Randomly cut springs in a harmonic ruby lattice: the zero-point energy

Atoms of mass 1 on the infinite ruby lattice (the 3.4.6.4 tiling) have one displacement x each. A site has 2 hexagon bonds and 2 triangle bonds. A bond costs ½K(x_i − x_j)², with K = 1 (hexagon) and 2 (triangle). Independently, with probability 3/4, each bond is removed.
Bound the quantum ground-state energy per atom, e, with ħ = 1.

Bounds and ranges, including those in percent, are rounded outwards (lower ends down, upper ends up). Gaps and other percentages come from the printed bounds.

Let ξ = 1 or 0 be the factor on a bond's stiffness, so that ξ_k = ⟨ξᵏ⟩ = 1/4 for every k ≥ 1. With D the force-constant matrix in mass-weighted coordinates, e = ½ tr √D per atom. This is 1.158190 to 1.158229 if every ξ = 1, and 0 if every ξ = 0. It is jointly concave in the ξ's and, as a trace norm, jointly convex in their square roots. By Jensen's inequality, the uniform crystal with ξ = 1/4 gives e ≤ 0.580, and that with ξ = 1/16 = ⟨√ξ⟩² gives e ≥ 0.289. The latter is also the energy of two pure domains, up to rounding.

At most μ₀ = 1/2 mode per atom can have ω > 0. The moments μ_k = tr Dᵏ per atom are sums over closed walks on the springs. Staying on one has the weight K(1/m_i + 1/m_j), and stepping to another at the same atom ±K/m. Using one bond j times brings a factor ξ_j:
μ₁ = 6ξ₁ = 3/2
μ₂ = 20ξ₂ + 26ξ₁² = 53/8
μ₃ = 72ξ₃ + 252ξ₁ξ₂ + 56ξ₁³ = 277/8
μ₄ = 272ξ₄ + 1184ξ₁ξ₃ + 594ξ₂² + 1220ξ₁²ξ₂ − 16ξ₁⁴ = 1585/8
μ₅ = 1056ξ₅ + 5520ξ₁ξ₄ + 5700ξ₂ξ₃ + 7540ξ₁²ξ₃ + 7100ξ₁ξ₂² + 1920ξ₁³ξ₂ − 320ξ₁⁵ = 19219/16

Now 2e sums ω over the modes, and μ_k sums ω²ᵏ. By Hölder's inequality, e ≤ ½√(μ₀μ₁) ≤ 0.4331 and e ≥ ½√(μ₁³/μ₂) ≥ 0.3568. Polynomials that are nonnegative for ω ≥ 0 and have no odd power beyond ω, summed over the modes, do better:
(ω − 1)²(ω − 2.5)²(ω² + 7ω + 14.75) = ω⁶ − 17ω⁴ + 138.1875ω² − 214.375ω + 92.1875 ≥ 0, so 428.75e ≤ 92.1875μ₀ + 138.1875μ₁ − 17μ₂ + μ₃, or e ≤ 0.4091.
ω(ω − 1.5)²(ω − 2.5)²(316ω³ + 2528ω² + 7201ω + 7680) = 316ω⁸ − 5597ω⁶ + 36387.25ω⁴ − 129135.9375ω² + 108000ω ≥ 0, so 216000e ≥ 129135.9375μ₁ − 36387.25μ₂ + 5597μ₃ − 316μ₄, or e ≥ 0.3880.

Such polynomials with n double roots need the moments up to μ_2n, and the best roots are Gauss nodes. The moments are exact, from an expansion in the fluctuations of ξ with the listed number of terms.
n | μ_2n/μ_(2n−1) | terms | e ≥ | e ≤ | gap/upper bound | seconds from n − 1 to n
2 | 5.72 | 103 | 0.3881 | 0.4077 | 4.8% | 0.003
3 | 6.32 | 723 | 0.3962 | 0.4042 | 2.0% | 0.006
4 | 6.70 | 4760 | 0.3987 | 0.4030 | 1.1% | 0.02
5 | 6.97 | 30299 | 0.40001 | 0.40249 | 0.62% | 0.1
6 | 7.17 | 189040 | 0.40053 | 0.40223 | 0.42% | 0.9
7 | 7.34 | 1163659 | 0.40083 | 0.40205 | 0.30% | 7
In all, 0.40083 ≤ e ≤ 0.40205.

The random mixture lies 38.4% to 38.9% above two pure domains. At other probabilities, with n = 6:
probability | μ₁ | μ₂ | e ≥ | e ≤ | excess over domains
0.1 | 5.4 | 39.06 | 1.08656 | 1.08904 | 4.2% to 4.5%
0.25 | 4.5 | 29.625 | 0.9699 | 0.9743 | 11.6% to 12.2%
0.5 | 3 | 16.5 | 0.7272 | 0.7414 | 25.5% to 28.1%
0.9 | 0.6 | 2.26 | 0.167007 | 0.167100 | 44.19% to 44.28%